LiBe⁶⁺ at a bond length of 2.5, lowest π state: a lower bound from the local energy, built term by term

An electron moves around two fixed nuclei on the z axis: A, of charge 4, at z = −1.25, and B, of charge 3, at z = 1.25. Its distances are a from A and b from B. E is the lowest level with angular momentum 1 about the z axis. In atomic units, without the constant Coulomb energy between A and B,
  H = −∇²/2 + V, with V = −4/a − 3/b.
A large variational calculation gives E ≈ −3.19627 (computed), and the continuum for this symmetry starts at 0. The task is to prove a lower bound without a basis set.

The configurations are |a − b| ≤ 2.5 ≤ a + b. Let c = (a² + b² − 6.25)/(2ab), the cosine of the angle between the directions to A and B. The lowest state is unique and has no nodes beyond those that its symmetry forces, so it is χ times a function of a and b, where χ = x + iy. As ∇²χ = 0, ∇²(χf) = χΔf, where Δf = ∇²f + 2∇χ·∇f/χ. Then
  |∇a|² = 1, |∇b|² = 1, ∇a·∇b = c, Δa = 4/a, Δb = 4/b.

The local energy of φ = χ exp(−S) is
  W = Hφ/φ = V + ΔS/2 − |∇S|²/2.
For any state ψ of this form, integration by parts gives ⟨ψ|H − W|ψ⟩ = ∫|∇ψ − ψ∇φ/φ|²/2 ≥ 0, so E ≥ inf W (Barta's inequality). Here S must be finite inside the region. It may have cusps, but no kink across a surface, which would add a delta function to W. W is concave in the coefficients of S, so optimizing them is a convex problem with one constraint for each configuration, and only a few constraints are active. Adding a multiple of f to S changes W at the rate Δf/2 − ∇S·∇f. It can raise the best bound by at most its coefficient times the sum of these rates, weighted by the active constraints' Lagrange multipliers. Limits are for ε → 0⁺. Where W diverges, the constraint is that its leading coefficient is not negative, and the rates are those of that coefficient. The rates use the printed coefficients. Multipliers and optimized values are only computed. The multipliers add up to 1, apart from those where W diverges, and negligible ones are left out. “Proved” means that W ≥ the bound, with its denominators cleared, was verified rigorously for all configurations by Bernstein subdivision. Proved bounds are rounded down, and the gaps and their percentages come from the bounds and E as printed.

Start with S = αa + βb, for which
  W = 2(α − 2)/a + (2β − 3)/b − α²/2 − β²/2 − αβc.
With β = 1.5 and α = 2, E ≥ −6.2 is proved, which leaves a gap of 3.0 to the computed E.
At the optimum, the active constraints are:
  (1) a = 1, b = 3.5 (on the axis, on the side of A): W = −α²/2 − αβ − β²/2 + 2α + 4β/7 − 34/7, multiplier 1
  (2) a = 2.5 + ε, b = ε (at B): εW → 2β − 3, multiplier 1.5
  (3) a = ε, b = 2.5 + ε (at A): εW → 2α − 4, multiplier 0.75
Constraint (1) lies on a = b − 2.5, where
  W = (2β − 3)/b − (α + β)²/2 + 4(α − 2)/(2b − 5).

Each new term comes from a scan of simple ones, with constants sized from the variational wave function. Every candidate in turn is added, with all the coefficients roughly optimized, and one is picked by how much of the gap it closes, with a penalty for a long Δf. The other candidates shown are sampled afterwards, favouring those that gain, but leaving out any that beat it or nearly tie. Pairs of the candidates shown are tried too, though some may be skipped. A pair is kept only if it looks clearly better than those tried that include the term picked and have no tiny coefficient. The search also tries dropping a term that it added earlier, or changing any constant in it. These tries are reported only when they are adopted.

Round 1. About 30 candidates are tried for a term γf, including these:
  f = 1/(a + b), Δf = −4/(a(a + b)²) − 4/(b(a + b)²) + 4(1 + c)/(a + b)³.
  f = ln(7.5 + a − b), Δf = 4/(a(7.5 + a − b)) − 4/(b(7.5 + a − b)) + 2(c − 1)/(7.5 + a − b)².
  f = (a − b)²/(5 + (a − b)²), Δf = 5(125 − 175a² + 350ab − 175b² − 4a⁴ + 16a³b − 24a²b² + 16ab³ − 4b⁴)/(2ab(5 + a² − 2ab + b²)³).
  f = a²/(0.5 + a²), Δf = 4(5 + 2a²)/(1 + 2a²)³.
One more from the sample is left out, because its weighted sum of rates is unreliable.
With all the coefficients optimized again:
  f | rates at (1), (2), (3) | weighted sum | best γ | bound
  1/(a + b) | 0.26, −0.32, −0.32 | −0.46 | no gain (meaning under about 1% of what is left to gain)
  ln(7.5 + a − b) | 0.29, −0.2, 0.4 | 0.29 | 15 | −3.49
  (a − b)²/(5 + (a − b)²) | −0.28, −0.40, −0.40 | −1.2 | −2.5 | −3.84
  a²/(0.5 + a²) | −1.0, 0, 0 | −1 | no gain
Keep ln(7.5 + a − b), so that S = αa + βb + γ ln(7.5 + a − b).
With γ = 16, β = 3.13 and α = −0.74, E ≥ −3.5 is proved, which leaves a gap of 0.30.
At the optimum, the active constraints are:
  (1) a = 0.9, b = 2.59 (on the side of A): multiplier 0.92
  (2) a = 2.98, b = 0.48 (on the axis, on the side of B): multiplier 0.08
Constraint (2) lies on a = 2.5 + b, where
  W = (10β − γ − 15)/(5b) − (α + β)²/2 + 2(10α + γ − 20)/(5(5 + 2b)).

Round 2. About 25 candidates are tried for a term δf, including these:
  f = ln(0.5 + a), Δf = 4/(a(0.5 + a)) − 1/(0.5 + a)².
  f = ln(10 + b), Δf = 4/(b(10 + b)) − 1/(10 + b)².
  f = ln(3.5 + a − b), Δf = 4/(a(3.5 + a − b)) − 4/(b(3.5 + a − b)) + 2(c − 1)/(3.5 + a − b)².
  f = (a − b)⁵, Δf = 20(a − b)⁴/a − 20(a − b)⁴/b + 40(1 − c)(a − b)³.
  f = a²/(5 + a²), Δf = 10(25 + a²)/(5 + a²)³.
  f = a/(10 + b), Δf = 4/(a(10 + b)) − 4a/(b(10 + b)²) − 2c/(10 + b)² + 2a/(10 + b)³.
One more from the sample is left out, because its weighted sum of rates is unreliable.
With all the coefficients optimized again:
  f | rates at (1), (2) | weighted sum | best δ | bound
  ln(0.5 + a) | −0.18, −0.54 | −0.21 | −0.13 | −3.469
  ln(10 + b) | −0.0152, 0.165 | −0.00078 | no gain
  ln(3.5 + a − b) | −0.080, −0.58 | −0.12 | −1.3 | −3.373
  (a − b)⁵ | −60, −680 | −110 | −0.0021 | −3.324
  a²/(5 + a²) | 0.094, −0.31 | 0.062 | 0.41 | −3.461
  a/(10 + b) | 0.0080, −0.22 | −0.010 | −3.4 | −3.465
Keep (a − b)⁵, so that S = αa + βb + γ ln(7.5 + a − b) + δ(a − b)⁵.
With δ = −0.002, γ = 14.2, β = 2.7 and α = −0.425, E ≥ −3.329 is proved, which leaves a gap of 0.13.
At the optimum, the active constraints are:
  (1) a = 1.03, b = 2.48 (on the side of A): multiplier 0.83
  (2) a = 2.77, b = 0.75 (on the side of B): multiplier 0.1
  (3) a = 0.5, b = 3 (on the axis, on the side of A): multiplier 0.07

Round 3. About 25 candidates are tried for a term ηf, including these:
  f = a²/(5 + a), Δf = 10/(5 + a) − 8a/(5 + a)² + 2a²/(5 + a)³.
  f = (a − b)²/(2 + (a − b)²), Δf = (50 − 115a² + 230ab − 115b² − 4a⁴ + 16a³b − 24a²b² + 16ab³ − 4b⁴)/(ab(2 + a² − 2ab + b²)³).
  f = 1/(a + b).
  f = ln(3 + a − b), Δf = 4/(a(3 + a − b)) − 4/(b(3 + a − b)) + 2(c − 1)/(3 + a − b)².
  f = a²/(5 + a²).
  f = a²/(0.5 + a²).
One more from the sample is left out, because its weighted sum of rates is unreliable.
With all the coefficients optimized again:
  f | rates at (1), (2), (3) | weighted sum | best η | bound
  a²/(5 + a) | 0.11, −0.44, 0.45 | 0.079 | 0.15 | −3.318
  (a − b)²/(2 + (a − b)²) | −0.18, −0.47, −0.49 | −0.23 | −0.23 | −3.278
  1/(a + b) | 0.051, 0.066, 0.084 | 0.055 | 0.40 | −3.302
  ln(3 + a − b) | −0.38, −0.36, 6.7 | 0.12 | 0.36 | −3.303
  a²/(5 + a²) | 0.038, −0.19, 0.46 | 0.045 | 0.13 | −3.321
  a²/(0.5 + a²) | −0.36, −0.055, 1.2 | −0.22 | −0.093 | −3.310
Keep (a − b)²/(2 + (a − b)²), so that S = αa + βb + γ ln(7.5 + a − b) + δ(a − b)⁵ + η(a − b)²/(2 + (a − b)²).
With η = −0.23, δ = −0.0016, γ = 13.1, β = 2.58 and α = −0.3, E ≥ −3.28 is proved, which leaves a gap of 0.084.
At the optimum, the active constraints are:
  (1) a = 0.99, b = 2.54 (on the side of A): multiplier 0.68
  (2) a = 1.61, b = 1.92 (on the side of A): multiplier 0.2
  (3) a = 0.5, b = 3 (on the axis, on the side of A): multiplier 0.07
  (4) a = 2.85, b = 0.68 (on the side of B): multiplier 0.05

Round 4. About 25 candidates are tried for a term ζf, including these:
  f = b/(5 + a), Δf = 4/(b(5 + a)) − 4b/(a(5 + a)²) − 2c/(5 + a)² + 2b/(5 + a)³.
  f = a²/(0.5 + a²).
  f = (a − b)⁴, Δf = 16(a − b)³/a − 16(a − b)³/b + 24(1 − c)(a − b)².
  f = a², Δf = 10. It makes ε²W → −2ζ² at a = 1/ε + 2.5, b = 1/ε, so ζ = 0.
  f = 1/(a + b).
  f = ln(3 + a − b).
  f = a²/(5 + a).
With all the coefficients optimized again:
  f | rates at (1), (2), (3), (4) | weighted sum | best ζ | bound
  b/(5 + a) | 0.0019, 0.073, −0.48, 0.13 | −0.011 | −1.7 | −3.266
  a²/(0.5 + a²) | −0.37, −0.18, 1.2, −0.057 | −0.21 | −0.074 | −3.267
  (a − b)⁴ | 22, 1.2, −210, −59 | −2.5 | −0.0034 | −3.273
  1/(a + b) | 0.057, 0.046, 0.085, 0.074 | 0.058 | 0.41 | −3.255
  ln(3 + a − b) | −0.35, −0.39, 6.7, −0.40 | 0.13 | 0.27 | −3.263
  a²/(5 + a) | 0.12, −0.062, 0.45, −0.54 | 0.074 | 0.16 | −3.271
Keep 1/(a + b), so that S = αa + βb + γ ln(7.5 + a − b) + δ(a − b)⁵ + η(a − b)²/(2 + (a − b)²) + ζ/(a + b).
With ζ = 0.4, η = −0.22, δ = −0.0016, γ = 13, β = 2.59 and α = −0.255, E ≥ −3.258 is proved, which leaves a gap of 0.062.
At the optimum, the active constraints are:
  (1) a = 1.12, b = 2.67 (on the side of A): multiplier 0.5
  (2) a = 1.74, b = 2.04 (on the side of A): multiplier 0.23
  (3) a = 0.475, b = 2.025 (between A and B, on the side of A): multiplier 0.1
  (4) a = 0.64, b = 3.14 (on the axis, on the side of A): multiplier 0.1
  (5) a = 2.98, b = 0.82 (on the side of B): multiplier 0.07

Round 5. About 20 candidates are tried for a term κf, including these:
  f = (a − b)⁴.
  f = ln(3 + a − b).
  f = ln(1 + a), Δf = 4/(a(1 + a)) − 1/(1 + a)².
  f = ln(5 + a), Δf = 4/(a(5 + a)) − 1/(5 + a)².
With all the coefficients optimized again:
  f | rates at (1), (2), (3), (4), (5) | weighted sum | best κ | bound
  (a − b)⁴ | 18.2, 1.00, 56.5, −156, −45.4 | −3.8 | −0.0033 | −3.251
  ln(3 + a − b) | −0.29, −0.34, −0.90, 5.0, −0.32 | 0.16 | 0.26 | −3.241
  ln(1 + a) | −0.237, −0.258, 1.56, 0.330, −0.319 | −0.011 | no gain
  ln(5 + a) | −0.0569, −0.0890, 0.465, 0.134, −0.151 | 0.00041 | no gain
Keep ln(3 + a − b), so that S = αa + βb + γ ln(7.5 + a − b) + δ(a − b)⁵ + η(a − b)²/(2 + (a − b)²) + ζ/(a + b) + κ ln(3 + a − b).
With κ = 0.3, ζ = 0.4, η = −0.19, δ = −0.0031, γ = 10.9, β = 2.387 and α = −0.06, E ≥ −3.243 is proved, which leaves a gap of 0.047.
The search went further, but those steps are left out, as each gained little or was not proved.

In all, S = −0.06a + 2.387b + 10.9 ln(7.5 + a − b) − 0.0031(a − b)⁵ − 0.19(a − b)²/(2 + (a − b)²) + 0.4/(a + b) + 0.3 ln(3 + a − b)
gives E ≥ −3.243. The gap is 1.6% of the first one, and 1.5% of the binding energy. Optimized, all the terms give −3.241, and leaving out one that was added earlier would give:
  without ln(7.5 + a − b): −3.319
  without (a − b)⁵: −3.313
  without (a − b)²/(2 + (a − b)²): −3.281
  without 1/(a + b): −3.263